The fourth [3,1]P° level of four electrons on a many-valley donor of charge 4, by projecting the repulsion

In an isotropic effective-mass model, four electrons with spin and valley labels are bound to a fixed charge Z = 4. In the continuum and in effective hartree, H = Σᵢ(pᵢ²/2 − 4/rᵢ) + Σᵢ<ⱼ 1/rᵢⱼ. The sector [3,1]P° has an orbital function of Young symmetry [3,1] (three electrons can share an orbital, but not four), L = 1 and odd parity, with multiplets at E₁ ≤ E₂ ≤ …. Enclose E₄.

Bounds and ranges are rounded outwards (lower ends down, upper ends up), with levels without repulsion and the blocks' levels rounded down. The shares kept and each step's gap come from the printed numbers.

Without repulsion the orbitals lie at −8/n², and [3,1]P° begins with 1s³2p at −26; 1s³3p at −24.889; 1s³4p at −24.5; 1s³5p at −24.32; 1s³6p at −24.223. So E₄ ≥ −24.32. As Z → ∞ the fourth level becomes 1s³5p. The hydrogenic Slater integrals of 1s³5p, in units of Z, are F⁰ = 5/8 for 1s²; F⁰ = 0.03949, G¹ = 0.002787 for 1s5p.

For a projector P on pair functions, Cauchy–Schwarz gives 1/r₁₂ ≥ P(P r₁₂ P)⁻¹P (Bazley). With a single function this replaces ⟨1/r₁₂⟩ by 1/⟨r₁₂⟩. At Z = 4 the six pairs of 1s³5p [3,1]P° are:
pair | number | ⟨1/r₁₂⟩ | ⟨r₁₂⟩ | share kept
1s² [2]S | 3 | F⁰ = 2.500 | 0.5469 | 73%
1s5p [1,1]P° | 2 | F⁰ − G¹/3 = 0.1542 | 9.136 | 71%
1s5p [2]P° | 1 | F⁰ + G¹/3 = 0.1617 | 9.134 | 68%
Summed over pairs, that keeps 5.81 of a repulsion of 7.97.

Let P cover all pairs from 1s, 2p–5p, so that an electron outside this set feels no repulsion. Lower all omitted orbitals of each l to the first of them, written for instance ≥6p (Fox). This comparison Hamiltonian splits into blocks. The inner block, with all four in the set, has 108 states, starting at −18.615, −18.529, −18.383 and −17.670. The others have infinitely degenerate levels. Here are the lowest few, one for each symmetry of the core, which is named by its largest component:
1s³ [3]S + ≥6p: −18.480 − 8/36 ≥ −18.703
1s²2p [2,1]P° + ≥2s: −14.719 − 8/4 ≥ −16.719
1s²2p [3]P° + ≥2s: −14.688 − 8/4 ≥ −16.688
1s² [2]S + ≥2s, ≥6p: −14.160 − 8/4 − 8/36 ≥ −16.383
The first undercuts −17.670, so E₄ ≥ −18.703.

Next we add hydrogenic shells or compact orbitals r^(l+j) exp(−8r), j = 0, 1, …, whose one-electron levels are also replaced by lower bounds. Compact (1,1) means one s and one p in all. At each step E₄ lies above the lesser of the two block columns, and below full CI in the same orbitals, all verified in interval arithmetic. Gaps are relative to 7.066, the best CI energy's rise above −24.32, and times leave out the integrals and the other moves.
step | added | states | inner block's fourth level | lowest other block | CI | gap | seconds | other moves tried, and their gaps
1 | 1s, 2p–5p | 108 | −17.670 | [3]S + ≥6p at −18.703 | −14.881 | 54% | 0.1 | –
2 | 6p–7p | 348 | −18.456 | [3]S + ≥8p at −18.603 | −16.472 | 30% | 0.2 | compact (1,1): 40%
3 | compact (1,1) | 1120 | −17.839 | [3]S + ≥8p at −17.985 | −16.753 | 17% | 0.3 | 8p–9p: 29%
4 | compact (2,2,1) | 4424 | −17.534 | [3]S + ≥8p at −17.679 | −17.065 | 8.7% | 1 | 8p–9p: 16%
5 | compact (3,3,2,1) | 13542 | −17.413 | [3]S + ≥8p at −17.559 | −17.194 | 5.2% | 4.4 | 8p–9p: 7.3%
6 | compact (5,4,3,2) | 36918 | −17.363 | [3]S + ≥8p at −17.510 | −17.254 | 3.6% | 34 | 8p–9p: 3.8%
Step 2 moves the limiting block's ≥6p to ≥8p, worth 8(1/36 − 1/64) = 0.0972, and the bound, now set by [3]S + ≥8p, gains 0.100. The block [3]S + ≥8p still limits the last step. Further shells weren't added, within the limits set on the ladder. Thus −17.510 ≤ E₄ ≤ −17.254, from step 6.

These diagnostics are uncertified, and use unrounded values. The last CI state's repulsion of 6.43 comes mainly from the pair symmetries below. The fourth column is the share that the projection misses in each step's own CI state. The last is how far the fourth inner level, whichever state that then is, falls if this symmetry's repulsion is dropped.
symmetry | pairs | repulsion | missed at steps 1–6 | fall
[2]S | 2.99 | 5.92 | 26%, 26%, 6.5%, 2.7%, 1.8%, 1.4% | 6.61
[1,1]P° | 2.00 | 0.328 | 25%, 2.3%, 2.3%, 2.2%, 2.1%, 1.8% | 0.205
[2]P° | 1.00 | 0.181 | 33%, 3.1%, 3.3%, 2.7%, 2.2%, 2.0% | 0.121
In all 0.092 is missed, 89% of it in [2]S pairs, against a last gap of 0.256 that includes a drop of 0.147 to the block [3]S + ≥8p. Traces aside, the CI state (in brackets, the inner block's) has 2.993 (2.994) s and 1.006 (1.006) p electrons, and in unscreened orbitals it includes 36% (37%) 1s³7p, 25% (22%) 1s³4p, 13% (19%) 1s³6p and 7.8% (6.4%) 1s³2p.

The [3,1]P° continuum starts at the lowest [3]S level of three electrons, which a separate calculation puts in [−17.30, −17.29]. The trial energy is above that, so min–max improves the upper bound to E₄ ≤ −17.29. The bounds don't show that E₄ lies below the edge, but only that it's bound by at most 0.22. Step 6's other eigenvalues put E₁ in [−17.520, −17.417], E₂ in [−17.510, −17.346] and E₃ in [−17.510, −17.315]. With the inner block's next level in place of its fourth, the best step gives only E₅ ≥ −17.510, which proves no gap above E₄.

Beyond first order, Δ = E₄ + (38/25)Z² − 1.99255Z lies in [−1.161, −0.940]. Projection and CI at other charges give:
Z = 6 (1s, 2p–7p + 14 compact): E₄ in [−43.989, −43.726], Δ in [−1.225, −0.961]
Z = 10 (1s, 2p–7p + 14 compact): E₄ in [−133.365, −133.029], Δ in [−1.291, −0.954]